Hydrogen near a hard hyperbolic hollow

Let r₁ and r₂ be the distances from z = −0.5 and z = 0.5 on the axis. An electron is kept to r₁ − r₂ > 0.5, with ψ = 0 on the boundary and H = −½∇² − 1/r₂, in atomic units. Enclose E, the lowest level with L_z = 1, in the 3D continuum.

Bounds are rounded outwards (lower ones down, upper ones up), as are the least and greatest ratios before they are added. Gaps come from the printed numbers.

Removing the wall gives E ≥ −1/8.

With ξ, η = (r₁ ± r₂) and ψ = (x + iy) f(ξ)g(η), 2r₁r₂(H − ε)ψ/ψ = α(ξ) + β(η), where
  αf = (1 − ξ²)f″ − 4ξf′ − (½εξ² + ξ)f,
  βg = (η² − 1)g″ + 4ηg′ + (½εη² − η)g.
For positive f and g that vanish at the wall, min α + min β ≥ 0 proves E ≥ ε, and max α + max β ≤ 0 proves E ≤ ε, since (H − ε)ψ/ψ then has one sign (Barta). Write ε = −p²/0.5. Put t = (ξ − 1)/(ξ + 1) in f and η = 1 − ½t in g, with derivatives in t from now on. The form f = e^(−pξ)(ξ + 1)^σ u(t), with σ = 0.5/p − 2, keeps α bounded. When a quotient's numerator and denominator are expanded in t^j(1 − t)^(n − j), it is a weighted mean of the ratios of their coefficients.

At p = 0.124:
  961αu = −(961t − 1922t² + 961t³)u″ − (1922 + 1507.344t − 3906t²)u′ − (4375.567664 + 5922t)u,
  u = 1 + t,
  α = (−6297.567664 − 11804.911664t − 2016t²)/[961(1 + t)],
  with ratios −6297.567664/961 ≈ −6.553, −24400.046992/2883 ≈ −8.463, −20118.479328/1922 ≈ −10.467.
  βg = −(4t − t²)g″ − (8 − 4t)g′ − (1.015376 − 0.515376t + 0.003844t²)g, and a finite β needs g″(1) = −(4/3)g′(1),
  g = (1 − t)(31 − 14t + t²) = 31 − 45t + 15t² − t³,
  β = (328.523344 − 149.80808t + 9.650196t² + 0.569192t³ − 0.003844t⁴)/(31 − 14t + t²),
  with ratios 328.523344/31 ≈ 10.598, 1164.285296/110 ≈ 10.584, 1531.36602/145 ≈ 10.561, 884.53872/84 ≈ 10.530, 188.930808/18 ≈ 10.496.
Since −10.47 + 10.49 > 0, E ≥ −0.03076.

At p = 0.121:
  14641αu = −(14641t − 29282t² + 14641t³)u″ − (29282 + 26067.756t − 62436t²)u′ − (69776.397119 + 97782t)u,
  u = 1 + 3t + t²,
  α = (−157622.397119 − 473160.459357t − 169385.909119t² − 2192t³)/[14641(1 + 3t + t²)],
  with ratios −157622.397119/14641 ≈ −10.766, −946027.650714/87846 ≈ −10.769, −1588574.01919/146410 ≈ −10.850, −802360.765595/73205 ≈ −10.960.
  βg = −(4t − t²)g″ − (8 − 4t)g′ − (1.014641 − 0.514641t + 0.00366025t²)g,
  g = (1 − t)(26 − 12t + t²) = 26 − 38t + 13t² − t³,
  β = (277.619334 − 134.443642t + 10.7145005t² + 0.558564t³ − 0.00366025t⁴)/(26 − 12t + t²),
  with ratios 277.619334/26 ≈ 10.678, 976.033694/92 ≈ 10.609, 1273.0995785/121 ≈ 10.521, 729.133975/70 ≈ 10.416, 154.44509625/15 ≈ 10.296.
Since −10.76 + 10.68 < 0, E ≤ −0.02928.

Polynomials fitted to flatten α and β do better, and are checked exactly. Numerical solutions guide the fits and each ε. The ranges are taken at ε ≈ E, and gaps are relative to the free level's binding 1/8.
degree | range of α | range of β | lower | upper | relative gap | seconds
2 | 0.0024 | 1.3 | −0.0309 | −0.0281 | 0.022 | 0.08
3 | 3.7e-6 | 0.0064 | −0.030036 | −0.030021 | 1.2e-4 | 0.06
4 | 1.0e-7 | 0.0013 | −0.0300264 | −0.0300236 | 2.2e-5 | 0.08
6 | 4.8e-10 | 6.1e-6 | −0.030024949 | −0.030024935 | 1.1e-7 | 0.1
α and β approach the separation constants −10.57 and 10.57 (uncertified).

Scaling the wall and both foci together:
nucleus's z | lower | upper
0.35 | −0.02952 | −0.02951
0.45 | −0.02986 | −0.02985
0.5 | −0.03003 | −0.03002
0.7 | −0.03075 | −0.03074